Four estimates tested against bounds for the Bose–Hubbard model on a tetrahedron

The bonds ⟨ij⟩ are 1–2, 1–3, 1–4, 2–3, 2–4, 3–4. N bosons have H = −Σ t(bᵢ†bⱼ + bⱼ†bᵢ) + Σ U nᵢ(nᵢ − 1)/2. On which side of the lowest eigenvalue E₀ do the usual estimates from three moments of a state φ fall?
  (a) N = 4; t = 1; U = 2; φ is built from a configuration of lowest energy
  (b) N = 4; t = 1; U = −1; φ is spread over all configurations
  (c) N = 4; t = 1; U = −2; φ is built from a configuration of lowest energy

Bounds are rounded outwards (lower ones down, upper ones up), while estimates and Ritz values are rounded to the nearest. Percentages come from the rounded numbers as printed.

(a) Use the symmetric wavefunction ψ of the N positions, labelled by the sites' occupations. A hop from a site with n bosons then carries a factor n. No off-diagonal element is positive, so by Perron–Frobenius some ground state is nonnegative and has every symmetry. Up to the site permutations (1 2 3 4) and (1 2), the amplitudes (with their weights) are ψ₁ on 4000 (4), ψ₂ on 3100 (48), ψ₃ on 2200 (36), ψ₄ on 2110 (144), ψ₅ on 1111 (24). The weight w counts the configurations that share an amplitude, times N!/Π nᵢ!. H is symmetric for the squared norm Σ wψ², and ⟨H⟩ = Σ wψ(Hψ)/Σ wψ². On the amplitudes, H acts as
  (Hψ)₁ = 12ψ₁ − 12ψ₂
  (Hψ)₂ = −ψ₁ + 4ψ₂ − 3ψ₃ − 6ψ₄
  (Hψ)₃ = −4ψ₂ + 4ψ₃ − 8ψ₄
  (Hψ)₄ = −2ψ₂ − 2ψ₃ − 4ψ₄ − 2ψ₅
  (Hψ)₅ = −12ψ₄

φ = (0, 0, 0, 0, 1) has Hφ = (0, 0, 0, −2, 0) and H²φ = (0, 12, 16, 8, 24). Its means of H, H² and H³ are 0/24, 576/24, −2304/24, so its energy is η = 0, with variance σ² = 24 and third central moment κ = −96. In the span of φ and Hφ, the Ritz values are η + y ± √(y² + σ²) with y = κ/(2σ²), here −2 ± √(4 + 24) ≈ −7.292, 3.292, and φ's squared overlap with the lower state is p = [1 + y/√(y² + σ²)]/2 ≈ 0.311.

For any positive ψ, the lowest level is a weighted average of the entry-by-entry ratios Hψ/ψ, as the overlap of ψ with that nonnegative ground state shows. So the least ratio is a lower bound (Barta), while ⟨H⟩ is an upper bound. ψ = (16, 28, 34, 43, 55) gives Hψ = (−144, −264, −320, −406, −516), with ratios of about −9, −9.43, −9.41, −9.44, −9.38. The least gives E₀ ≥ −406/43 ≥ −9.4419, and ⟨H⟩ = (−9216 − 354816 − 391680 − 2513952 − 681120)/(1024 + 37632 + 41616 + 266256 + 72600) ≤ −9.4261.

Hence −9.4419 ≤ E₀ ≤ −9.4261, a gap of 0.17% of the trial energy's depth below the best unsymmetrized configuration (at 0). Numerically (uncertified) E₀ ≈ −9.4263, so the lower bound has 99% of the slack.

Set against that enclosure, the estimates from φ (with the Ritz values and p unrounded) are
  Weinstein, η − σ: −4.899, above E₀
  Temple, η − σ²/(β − η) with the upper Ritz value for β: −7.292, above E₀
  Davidson, which multiplies the lower Ritz value's gain on η by 2 − p: −12.315, below E₀
  connected moments, η − σ⁴/κ: 6.000, above E₀
Temple's formula has returned the lower Ritz value, an upper bound: it needs a β that is at most the second level. Weinstein's interval η ± σ always holds some level, but here not the lowest.

(b) Now
  (Hψ)₁ = −6ψ₁ − 12ψ₂
  (Hψ)₂ = −ψ₁ − 5ψ₂ − 3ψ₃ − 6ψ₄
  (Hψ)₃ = −4ψ₂ − 2ψ₃ − 8ψ₄
  (Hψ)₄ = −2ψ₂ − 2ψ₃ − 7ψ₄ − 2ψ₅
  (Hψ)₅ = −12ψ₄

φ = (1, 1, 1, 1, 1) has Hφ = (−18, −15, −14, −13, −12) and H²φ = (288, 213, 192, 173, 156). Its means of H, H² and H³ are −3456/256, 46944/256, −639648/256, so η = −27/2, with σ² = 9/8 and κ = 117/16. The Ritz values are −41/4 ± √(169/16 + 9/8) ≈ −13.669, −6.831, and p ≈ 0.975.

ψ = (58, 37, 32, 28, 25) gives Hψ = (−792, −507, −436, −384, −336), with ratios of about −13.66, −13.70, −13.625, −13.71, −13.44. The least gives E₀ ≥ −96/7 ≥ −13.7143, and ⟨H⟩ = (−183744 − 900432 − 502272 − 1548288 − 201600)/(13456 + 65712 + 36864 + 112896 + 15000) ≤ −13.6775.

Hence −13.7143 ≤ E₀ ≤ −13.6775, a gap of 0.48% of the trial energy's depth below the best unsymmetrized configuration (at −6). Numerically E₀ ≈ −13.6778, so the lower bound has over 99% of the slack.

Set against that enclosure, the estimates from φ (with the Ritz values and p unrounded) are
  Weinstein: −14.561, below E₀
  Temple: −13.669, above E₀
  Davidson: −13.673, above E₀
  connected moments: −13.673, above E₀

(c) Now
  (Hψ)₁ = −12ψ₁ − 12ψ₂
  (Hψ)₂ = −ψ₁ − 8ψ₂ − 3ψ₃ − 6ψ₄
  (Hψ)₃ = −4ψ₂ − 4ψ₃ − 8ψ₄
  (Hψ)₄ = −2ψ₂ − 2ψ₃ − 8ψ₄ − 2ψ₅
  (Hψ)₅ = −12ψ₄

φ = (1, 0, 0, 0, 0) has Hφ = (−12, −1, 0, 0, 0) and H²φ = (156, 20, 4, 2, 0). Its means of H, H² and H³ are −48/4, 624/4, −8448/4, so η = −12, with σ² = 12 and κ = 48. The Ritz values are −10 ± √(4 + 12) ≈ −14.000, −6.000, and p ≈ 0.750.

ψ = (55, 19, 13, 10, 8) gives Hψ = (−888, −306, −208, −160, −120), with ratios of about −16.15, −16.11, −16, −16, −15. The least gives E₀ ≥ −888/55 ≥ −16.1455, and ⟨H⟩ = (−195360 − 279072 − 97344 − 230400 − 23040)/(12100 + 17328 + 6084 + 14400 + 1536) ≤ −16.0398.

Hence −16.1455 ≤ E₀ ≤ −16.0398, a gap of 2.6% of the trial energy's depth below the best unsymmetrized configuration (at −12). Numerically E₀ ≈ −16.0438, so the lower bound has 96% of the slack.

Set against that enclosure, the estimates from φ (with the Ritz values and p unrounded) are
  Weinstein: −15.464, above E₀
  Temple: −14.000, above E₀
  Davidson: −14.500, above E₀
  connected moments: −15.000, above E₀